Two-sided Dirac bounds for an inner electron in a screened W atom

In the continuum in three dimensions (ħ = c = 1, unit mass), the radial Dirac equations are G′ + κG/r = (1 + E − V)F and F′ − κF/r = (1 − E + V)G, with V = −0.54e^(−0.035r)/r. This is a rounded one-electron model for Z = 74, with mc² taken as 511 keV. The less singular solution is taken at r = 0. Bound the lowest level above −1 for κ = −1 (1s1/2), κ = −2 (2p3/2) and κ = 1 (2p1/2). Errors are relative to the binding energy 1 − E.

Bounds are rounded outwards (lower ones down, upper ones up). Errors come from the printed numbers.

Eliminating F shows that Q = ∫[(G′ + κG/r)²/(1 + E − V) + (1 − E + V)G²] dr vanishes on an eigenfunction. Its denominator is positive for E > −1, as V ≤ 0. Completing the square with any guess y(r) for −F/G gives Q ≥ ∫(1 + y²)(L − E)G² dr, where L = V + (1 − y² + y′ − 2κy/r)/(1 + y²). So E ≥ inf L. Since Q falls as E rises, any G with Q < 0 at a trial energy under 1 puts a level below it (Talman's minimax). Averages are taken in G². From a simple start, and with coefficients from convex optimization, each step adds the term that does best and can be rounded and proved in interval arithmetic, with near ties going to the shorter formula. A few of the others, picked by rank, are compared with it, using unrounded and uncertified optima. The tables give L at a few radii, the lower bound's error, and the time to round and prove it. Errors are measured from the middle of a validated node count's interval.

Take κ = −1 (1s1/2). As V ≥ −0.54/r, E ≥ √(1 − 0.54²) ≥ 0.841 (13%).
1. With y = 0.294, L = V + (0.913564 + 0.588/r)/1.086436 ≥ 0.84, tightest at r = ∞.
2. Adding r/(10 + r) removes 94% of the error. That gain would be 99% as large with e^(−0.1r) and 18% with r/√(0.04 + r²). With y = 0.295 − 0.0193r/(10 + r), y′ + 2y/r = 0.59/r − 0.0386(15 + r)/(10 + r)² and L ≥ 0.8586, tightest at r ≈ 1.3 and ∞.
3. Adding r e^(−0.1r) removes 99% of the error. That gain would be 99.7% as large with e^(−0.2r) and 34% with r/(1 + r²). With y = 0.29324 − 0.0187r/(10 + r) + 0.001498r e^(−0.1r), y′ + 2y/r = 0.58648/r − 0.0374(15 + r)/(10 + r)² + 0.0001498(30 − r)e^(−0.1r) and L ≥ 0.859759, tightest at r ≈ 0.78 and 3.3.
A node count gives 0.85977340 < E < 0.85977341.
step | L(0.3) | L(1) | L(2.2) | L(4) | L(7) | error | time
1 | 0.864 | 0.861 | 0.860 | 0.859 | 0.858 | 14% | 20 ms
2 | 0.8639 | 0.8588 | 0.8591 | 0.8606 | 0.8625 | 0.84% | 80 ms
3 | 0.859802 | 0.859762 | 0.859764 | 0.859764 | 0.859935 | 0.010% | 0.1 s
G = r e^(−0.62r) has ⟨V⟩ = −1429968/4515625 ≈ −0.316671 and ⟨0.62²/(1.8622 − V)⟩ ≈ 0.178830, whose sum is below −0.1378, so E ≤ 0.8622 (1.7%). G = r^0.84 e^(−0.537r) has ⟨V⟩ ≈ −0.3271078410 and ⟨(0.16/r + 0.537)²/(1.859774 − V)⟩ ≈ 0.1868814921, whose sum is below −0.140226, so E ≤ 0.859774 (0.00042%). The Schrödinger equation gives about 0.8722, rest mass included, which these bounds exclude even without the node count.

Take κ = −2 (2p3/2). As V ≥ −0.54/r, E ≥ √(1 − (0.54/2)²) ≥ 0.9628 (78%).
1. With y = 0.138, L = V + (0.980956 + 0.552/r)/1.019044 ≥ 0.9626, tightest at r = ∞.
2. Adding 1/(50 + r) removes 99% of the error. That gain would be 99.9% as large with e^(−0.02r). With y = 0.1 + 1.94/(50 + r), y′ + 4y/r = 0.4/r + 1.94(200 + 3r)/(r(50 + r)²) and L ≥ 0.97897, tightest at r ≈ 7.2.
3. Adding e^(−0.05r) removes 98% of the error. That gain would be 99.7% as large with r e^(−0.05r). With y = 0.089 + 3.082/(50 + r) − 0.01304e^(−0.05r), y′ + 4y/r = 0.356/r + 3.082(200 + 3r)/(r(50 + r)²) + 0.000652(r − 80)e^(−0.05r)/r and L ≥ 0.9790776, tightest at r ≈ 4.7 and 14.
A node count gives 0.97907942 < E < 0.97907943.
step | L(2) | L(5.1) | L(8.7) | L(14) | L(20) | error | time
1 | 0.9817 | 0.9803 | 0.9791 | 0.9777 | 0.9763 | 79% | 9 ms
2 | 0.98007 | 0.97904 | 0.97899 | 0.97912 | 0.97924 | 0.52% | 50 ms
3 | 0.9790967 | 0.9790778 | 0.9790789 | 0.9790777 | 0.9790862 | 0.0087% | 0.1 s
G = r² e^(−0.27r) has ⟨V⟩ ≈ −0.05670628 and ⟨0.27²/(1.979117 − V)⟩ ≈ 0.03582241, whose sum is below −0.020883, so E ≤ 0.979117 (0.18%). G = r^1.89 e^(−0.256r) has ⟨V⟩ ≈ −0.056966597 and ⟨(0.11/r + 0.256)²/(1.9790818 − V)⟩ ≈ 0.036048373, whose sum is below −0.0209182, so E ≤ 0.9790818 (0.011%).

Take κ = 1 (2p1/2).
1. With y = −2.6 + 2.72r/(0.5 + r), y′ − 2y/r = 5.2/r − 5.44(1 + 4r)/(1 + 2r)² and L ≥ 0.9714, tightest at r ≈ 4.3 and ∞.
2. Adding 1/(20 + r) removes 94% of the error. That gain would be 94% as large with e^(−0.05r). With y = −3.01 + 3.1206r/(0.5 + r) + 1/(20 + r), y′ − 2y/r = 6.02/r − 6.2412(1 + 4r)/(1 + 2r)² − (40 + 3r)/(r(20 + r)²) and L ≥ 0.9758, tightest at r ≈ 2.2, 7.8 and ∞.
3. Adding e^(−0.5r) removes 59% of the error. That gain would be 98% as large with r e^(−0.2r). With y = −3.2 + 3.303r/(0.5 + r) + 1.482/(20 + r) + 0.05e^(−0.5r), y′ − 2y/r = 6.4/r − 6.606(1 + 4r)/(1 + 2r)² − 1.482(40 + 3r)/(r(20 + r)²) − 0.025(4 + r)e^(−0.5r)/r and L ≥ 0.97597, tightest at r ≈ 3.7 and 10.
A node count gives 0.9760900 < E < 0.9760901.
step | L(2) | L(4.3) | L(7.7) | L(12) | L(20) | error | time
1 | 0.9873 | 0.9715 | 0.9743 | 0.9770 | 0.9787 | 20% | 80 ms
2 | 0.97586 | 0.97601 | 0.97580 | 0.97602 | 0.97669 | 1.2% | 0.3 s
3 | 0.97608 | 0.97599 | 0.97602 | 0.97601 | 0.97660 | 0.50% | 0.2 s
G = r² e^(−0.3r) has ⟨V⟩ ≈ −0.0645647 and ⟨(3/r − 0.3)²/(1.97661 − V)⟩ ≈ 0.0411683, whose sum is below −0.02339, so E ≤ 0.97661 (2.2%). G = r^1.61 e^(−0.249r) has ⟨V⟩ ≈ −0.06710952 and ⟨(2.61/r − 0.249)²/(1.976131 − V)⟩ ≈ 0.04324035, whose sum is below −0.023869, so E ≤ 0.976131 (0.17%).

Without the node counts, the best bounds above put E(−2) − E(−1) between 60.9641 and 60.9740 keV, and E(1) − E(−2) between −1.591 and −1.505 keV, which fixes the sign of this spin–orbit splitting.